Bazley's bounds for two electrons on a sphere

Two electrons on the surface of a sphere in ℝ³ have H = −½(∇₁² + ∇₂²) + V, with V = 10/r along the chord r, for unit radius. For a radius of 10 bohr the energy is E/100 hartree. E is the lowest level of symmetry ³P°, whose states are functions of r times z₁ − z₂.

Bounds are rounded outwards (lower ones down, upper ones up). Gaps and other percentages come from the printed numbers.

Write the state as f(r) times the free state with orbital momenta 0 and 1. On f, H = 1 + K + V, and means ⟨…⟩ have the weight r³ on [0, 2]. Here Krᵏ = ¼k(k + 4) rᵏ − k(k + 2) rᵏ⁻², so Kr² = −8 + 3r² and Kr⁴ = −24r² + 8r⁴. ⟨Krᵏ⟩ = 0 and ⟨r⟩ = 8/5 give ⟨r⁻¹⟩ = 2/3, ⟨r²⟩ = 8/3, ⟨r³⟩ = 32/7, ⟨r⁴⟩ = 8, ⟨r⁵⟩ = 128/9, ⟨r⁶⟩ = 128/5, ⟨r⁷⟩ = 512/11, ⟨r⁸⟩ = 256/3 and ⟨r⁹⟩ = 2048/13.

K has eigenfunctions f₀ = 1, f₁ = 1 − (3/8)r² and f₂ = 1 − r² + (5/24)r⁴, at 0, 3 and 8, and ⟨f₁²⟩ = ⟨1 − (3/4)r² + (9/64)r⁴⟩ = 1 − 2 + 9/8 = 1/8 and ⟨f₂²⟩ = ⟨1 − 2r² + (17/12)r⁴ − (5/12)r⁶ + (25/576)r⁸⟩ = 1 − 16/3 + 34/3 − 32/3 + 100/27 = 1/27. If P projects on the first n, Schwarz's inequality gives Bazley's V ≥ P(PV⁻¹P)⁻¹P. K plus this smaller operator is an n × n matrix with all other levels untouched, so its levels are lower bounds. V⁻¹ = r/10 needs
⟨f₀|r|f₀⟩ = ⟨r⟩ = 8/5
⟨f₀|r|f₁⟩ = ⟨r − (3/8)r³⟩ = 8/5 − 12/7 = −4/35
⟨f₁|r|f₁⟩ = ⟨r − (3/4)r³ + (9/64)r⁵⟩ = 8/5 − 24/7 + 2 = 6/35
⟨f₀|r|f₂⟩ = ⟨r − r³ + (5/24)r⁵⟩ = 8/5 − 32/7 + 80/27 = −8/945
⟨f₁|r|f₂⟩ = ⟨r − (11/8)r³ + (7/12)r⁵ − (5/64)r⁷⟩ = 8/5 − 44/7 + 224/27 − 40/11 = −268/10395
⟨f₂|r|f₂⟩ = ⟨r − 2r³ + (17/12)r⁵ − (5/12)r⁷ + (25/576)r⁹⟩ = 8/5 − 64/7 + 544/27 − 640/33 + 800/117 = 6616/135135.
Normalized, V⁻¹ ≈ [[0.1600, −0.03232, −0.004399], [−0.03232, 0.1371, −0.03789], [−0.004399, −0.03789, 0.1322]], which is inverted before rounding.
n = 1 gives the level 10/(8/5) ≈ 6.250, but f₁ stays at 3, so only E − 1 ≥ 3.
For n = 2, inverting and adding K gives [[6.5625, 1.5468], [1.5468, 10.6563]], with lowest eigenvalue 8.6094 − √(2.0469² + 1.5468²) ≈ 6.044 < 8, so E − 1 ≥ 6.043.
For n = 3, inverting and adding K gives [[6.62598, 1.76224, 0.72563], [1.76224, 11.38750, 2.46289], [0.72563, 2.46289, 16.29512]], with lowest eigenvalue 6.044 < 15, so E − 1 ≥ 6.043.

From above, ⟨1/r − (3/8)r⟩ = 2/3 − 3/5 = 1/15 and ⟨1/r − (3/4)r + (9/64)r³⟩ = 2/3 − 6/5 + 9/14 = 23/210 give the Ritz matrix [[6.667, 1.886], [1.886, 11.762]], with lowest eigenvalue 9.2145 − √(2.5475² + 1.886²) ≈ 6.045. Here are the bounds on E − 1, with gaps relative to V's shift of this level, about 6.04.
n | lower | upper | gap
1 | 3.000 | 6.667 | 61%
2 | 6.04378 | 6.04476 | 0.016%
4 | 6.043989 | 6.044054 | 0.0011%
8 | 6.044016 | 6.044027 | 0.00018%
16 | 6.0440224 | 6.0440238 | 2.3×10⁻⁵%
32 | 6.04402341 | 6.04402357 | 2.6×10⁻⁶%
The last step divides the gap by (2.3×10⁻⁵)/(2.6×10⁻⁶) ≈ 8.8 ≈ 2^3.1, and 87% of the rest is the lower bound's, measured from the middle of the final enclosure. Even functions miss the cusp f′(0)/f(0) = 10/3. Inner projections and Rayleigh–Ritz on 6 powers of r, odd ones included (20 ms), give 6.04402354909 ≤ E − 1 ≤ 6.04402354910. Altogether 7.04402354909 ≤ E ≤ 7.04402354910.